One electron on the bare nuclei of CH₄FP (SMILES FCP)

The 7 nuclei of CH₄FP are fixed by this idealized Z-matrix, in bohr and degrees:
F1
C2 F1 2.55
P3 C2 3.4 F1 98
H4 C2 2.05 F1 109 P3 −120
H5 C2 2.05 F1 109 P3 120
H6 P3 2.65 C2 97 F1 50
H7 P3 2.65 C2 97 F1 −50
One nonrelativistic electron in ℝ³ has H = −½Δ − Σ Zᵢ/rᵢ in atomic units. We enclose the deepest levels of this ion, CH₄FP³³⁺.

Bounds are rounded outwards (lower ones down, upper ones up). Percentages come from the printed numbers.

Near a nucleus Z, the other 6 attract by Φ + U₁ + U₂ + …, where the multipole Uₗ has the angular mean square (Mₗrˡ)²/(2l+1), so M₁ is the field. Its 1s level should be near e = −Z²/2 − Φ. Distances are shown rounded, but all sums use them unrounded.
F1: Φ = 6/2.55 + 15/4.53 + 2×1/3.76 + 2×1/4.62 ≈ 6.633, so e ≈ −47.133. The fields, 0.92 from C2, 0.73 from P3, 0.071 from H4, 0.071 from H5 and 2 more, combine to M₁ = 1.67; M₂ = 0.434 and M₃ = 0.138.
P3: Φ = 9/4.53 + 6/3.4 + 2×1/4.65 + 2×1/2.65 ≈ 4.938, so e ≈ −117.438. The fields, 0.52 from C2, 0.44 from F1, 0.14 from H6, 0.14 from H7 and 2 more, combine to M₁ = 1.02; M₂ = 0.178 and M₃ = 0.064.

Cutting space into disjoint balls and their exterior, with Neumann conditions, lowers every level. For a nucleus alone in a ball of radius d, the slopes of hydrogen's regular s and p solutions at Zd give floors, in units of Z²: P (d = 1) has its first two levels above −0.501×225 and −0.126×225; F (d = 1.2) has its first two levels above −0.501×81 and −0.136×81; C (d = 0.7) has no level under −0.522×36; H (d = 0.6) has no level under −2.557. In P3's ball the others attract by at most Σ Z/(distance − 1) ≈ 9/3.53 + 6/2.4 + 2×1/3.65 + 2×1/1.65, which rounds up to 6.9. The exterior's potential is harmonic, so it is lowest on some ball's surface. For each ball, here are that attraction, the floors under its first two levels, and the floor under the potential on its surface.
ball | others | first | second | surface
F1 | 10.4 | −51.0 | −21.5 | −17.9
C2 | 12.5 | −31.3 | – | −21.1
P3 | 6.9 | −119.7 | −35.3 | −21.9
H6 (the worst H) | 11.8 | −14.4 | – | −13.5
So at most 2 levels lie under ρ = −35.3, set by P3's second level, and the ground energy is at least −119.7, against −578 for the united atom. The balls tried give no ρ a full hartree above the 1s levels of C, so those aren't enclosed.

With that count, Temple's lower bound lies about σ²/(−35.3 − e) under the energy of a trial function with variance σ². A plain 1s has σ² ≈ M₁²/Z² + 9M₂²/2Z⁴ + 45M₃²/Z⁶. The factor 1 + Σ Uₗ(1/(lZ²) + r/((l+1)Z)), over l ≤ L, cancels those multipoles and gains about 9M₁²/4Z⁴ + 15M₂²/2Z⁶ + 525M₃²/8Z⁸.
F1: σ² ≈ 1.67²/81 + 0.434²/1458 + 0.138²/11810 ≈ 0.035, and with every remainder bounded it is at most 0.035, costing 0.035/11.8 = 0.0030. Polarizing gains 0.00096 + 2.7×10⁻⁶ + 2.9×10⁻⁸, and leaves σ² ≤ 0.00018, 9.2×10⁻⁶, 7.0×10⁻⁶ for L = 1, 2, 3.
P3: σ² ≈ 1.02²/225 + 0.178²/11250 + 0.064²/253125 ≈ 0.0046, and with every remainder bounded it is at most 0.0047, costing 0.0047/82.1 = 5.7×10⁻⁵. Polarizing gains 4.6×10⁻⁵ + 2.1×10⁻⁸ + 1.0×10⁻¹⁰, and leaves σ² ≤ 3.2×10⁻⁶, 3.3×10⁻⁸, 1.6×10⁻⁸ for L = 1, 2, 3.

Lehmann's method treats the 2 functions together: if (H−λ)(H−ρ) is negative on the span of m of them, m levels lie between λ and ρ. Terms between sites are bounded by Cauchy–Schwarz. This and Ritz's upper bounds take 0.2 s of interval arithmetic. The table has each level's enclosure without polarization, its widths before rounding as L grows, and the best enclosure.
level | near | L=0 | widths at L=1, 2, 3 | best | width/Φ
1 | P3 | [−117.438188, −117.438131] | 4×10⁻⁸, 4×10⁻¹⁰, 2×10⁻¹⁰ | [−117.438177577, −117.438177576] | 2×10⁻⁸%
2 | F1 | [−47.1358, −47.1327] | 1×10⁻⁵, 7×10⁻⁷, 5×10⁻⁷ | [−47.1337537, −47.1337531] | 9×10⁻⁶%

To more digits F1's e is in [−47.1327942, −47.1327941], so level 2 lies between 0.000958 and 0.000960 below it. The balls' −119.7 was 1.9% too low.